Freezing one spin at a time: a lower bound for an open sawtooth chain of 5 triangles in the Hubbard model

The 11 sites have one orbital each, and the 15 bonds are 1–2–3–4–5–6, 1–7, 2–7, 2–8, 3–8, 3–9, 4–9, 4–10, 5–10, 5–11 and 6–11. The Hamiltonian is H = −t Σ hᵢⱼ + U Σ nᵢ↑nᵢ↓, where hᵢⱼ = Σσ (c†ᵢσ cⱼσ + h.c.) hops along a bond. Here t = 1 and U = 8, so energies are in units of t.

We bound E₀, the lowest energy of this finite lattice model with 10 electrons, from below using only 11×11 matrices.

Bounds are rounded outwards (lower ones down, upper ones up), unless marked “about”. Gaps and percentages come from the printed numbers.

The one-electron levels are −3.027, −2.446, −1.631, −0.797, −0.201, 1 (twice), 1.265, 1.370, 1.594 and 1.872, so 10 free electrons close a shell below a gap of 1.201. Minimizing the one-body part and the interaction separately gives about −16.20. From above, the best determinant found, which breaks spin symmetry with |n↑ − n↓| up to 0.93, gives −4.700 and a Lanczos vector of spin 0 over 213,444 determinants gives E₀ ≤ −6.876, a correlation energy of 2.176.

Every multiplet has a state with five electrons of each spin. Write H = H↑ + H↓, where H↑ has the up spins' one-body terms and half of the interaction. The down electrons don't move in H↑ (a Falicov–Kimball model), so its minimum is found by freezing them on five sites, raising those by 4, and filling the lowest five levels. H↓ has the same minimum. There are 462 patterns, in 126 symmetry classes, and all were bounded in interval arithmetic in <0.01 s. These are the lowest eight and the highest two. A bond is cut if just one of its ends holds a frozen electron.

frozen on | equivalent patterns | bonds cut | moving electrons there | energy ≥
{1, 4, 5, 6, 8} | 8 | 10 | 0.43 | −3.7857
{1, 2, 5, 6, 9} | 4 | 10 | 0.43 | −3.7790
{1, 5, 6, 8, 9} | 8 | 10 | 0.39 | −3.7473
{1, 2, 3, 4, 6} | 8 | 10 | 0.48 | −3.7407
{1, 2, 3, 5, 6} | 8 | 10 | 0.48 | −3.7337
{1, 6, 8, 9, 10} | 4 | 10 | 0.34 | −3.6748
{1, 3, 6, 8, 10} | 8 | 10 | 0.40 | −3.6387
{1, 3, 6, 7, 10} | 4 | 10 | 0.40 | −3.6379
{2, 3, 4, 8, 9} | 2 | 4 | 0.18 | −2.2937
{1, 2, 3, 7, 8} | 2 | 2 | 0.12 | −2.0927

With {1, 4, 5, 6, 8} frozen, the filled levels are −2.186, −1.127, −0.724, −0.194 and 0.446, and the next is 1.588. No pattern cuts more than its 10 bonds. Before rounding, the filled levels add up to the table's first energy, so E₀ ≥ 2×(−3.7857) = −7.5714. That closes 93% of the distance from −16.20 to the upper bound and leaves 32% of the correlation energy.

Nothing yet makes the frozen and the moving electrons share one density, as the two spins do at Sᶻ = 0 in any multiplet. Adding Σ wᵢ(nᵢ↑ − nᵢ↓) to H↑ and subtracting it from H↓ leaves H unchanged, and keeps the halves mirror images. A moving electron now pays wᵢ and a frozen one −wᵢ. The table gives mean densities per spin and site for the pattern above, each rounded on its own, and tuned values of w, with w₁ = 0.

equivalent sites | frozen | moving | trial state | w
1, 6, 7, 11 | 1/2 | 0.45 | 0.48 | 0
2, 5 | 1/2 | 0.36 | 0.44 | 0.08
3, 4 | 1/2 | 0.36 | 0.42 | 0.17
8, 10 | 1/2 | 0.48 | 0.46 | 0.12
9 | 0 | 0.81 | 0.46 | 0.18

lowest patterns now | bonds cut | filled levels' sum ≥ | Σw over the pattern | energy ≥
{1, 2, 3, 4, 6} | 10 | −3.3051 | 0.42 | −3.7251
{1, 4, 5, 6, 8} | 10 | −3.3501 | 0.37 | −3.7201
{2, 4, 6, 8, 9} | 10 | −3.1698 | 0.55 | −3.7198
{1, 5, 6, 8, 9} | 10 | −3.3354 | 0.38 | −3.7154
{1, 6, 8, 9, 10} | 10 | −3.2942 | 0.42 | −3.7142
{1, 5, 8, 9, 10} | 10 | −3.2072 | 0.5 | −3.7072

So E₀ ≥ 2×(−3.7251) = −7.4502, and the gap shrinks by 17%, to 26% of the correlation energy. For other U and electron numbers N the same steps give:

U | N | a lowest pattern at w = 0 | bonds cut | E₀ ≥ | with tuned w | E₀ ≤ (determinant)
−4 | 10 | {1, 6, 8, 9, 10} | 10 | −28.939 | −28.389 | −26.296
0.5 | 10 | {1, 2, 3, 5, 6} | 10 | −15.218 | −15.095 | −15.041
2 | 10 | {1, 2, 3, 5, 6} | 10 | −12.723 | −12.342 | −11.580
4 | 10 | {1, 2, 3, 4, 6} | 10 | −10.288 | −9.939 | −7.595
16 | 10 | {1, 6, 8, 9, 10} | 10 | −5.757 | −5.555 | −3.226
8 | 4 | {1, 7} | 2 | −10.391 | −9.765 | −8.321
8 | 6 | {8, 9, 10} | 6 | −12.240 | −11.462 | −8.480
8 | 8 | {1, 6, 8, 9} | 8 | −11.132 | −10.504 | −7.418
8 | 12 | {1, 2, 3, 4, 5, 7} | 8 | 0.214 | 0.783 | 3.753
8 | 14 | {2, 3, 4, 5, 8, 9, 10} | 4 | 13.058 | 14.134 | 16.795
8 | 16 | {1, 2, 3, 4, 5, 6, 8, 9} | 6 | 30.688 | 31.499 | 31.899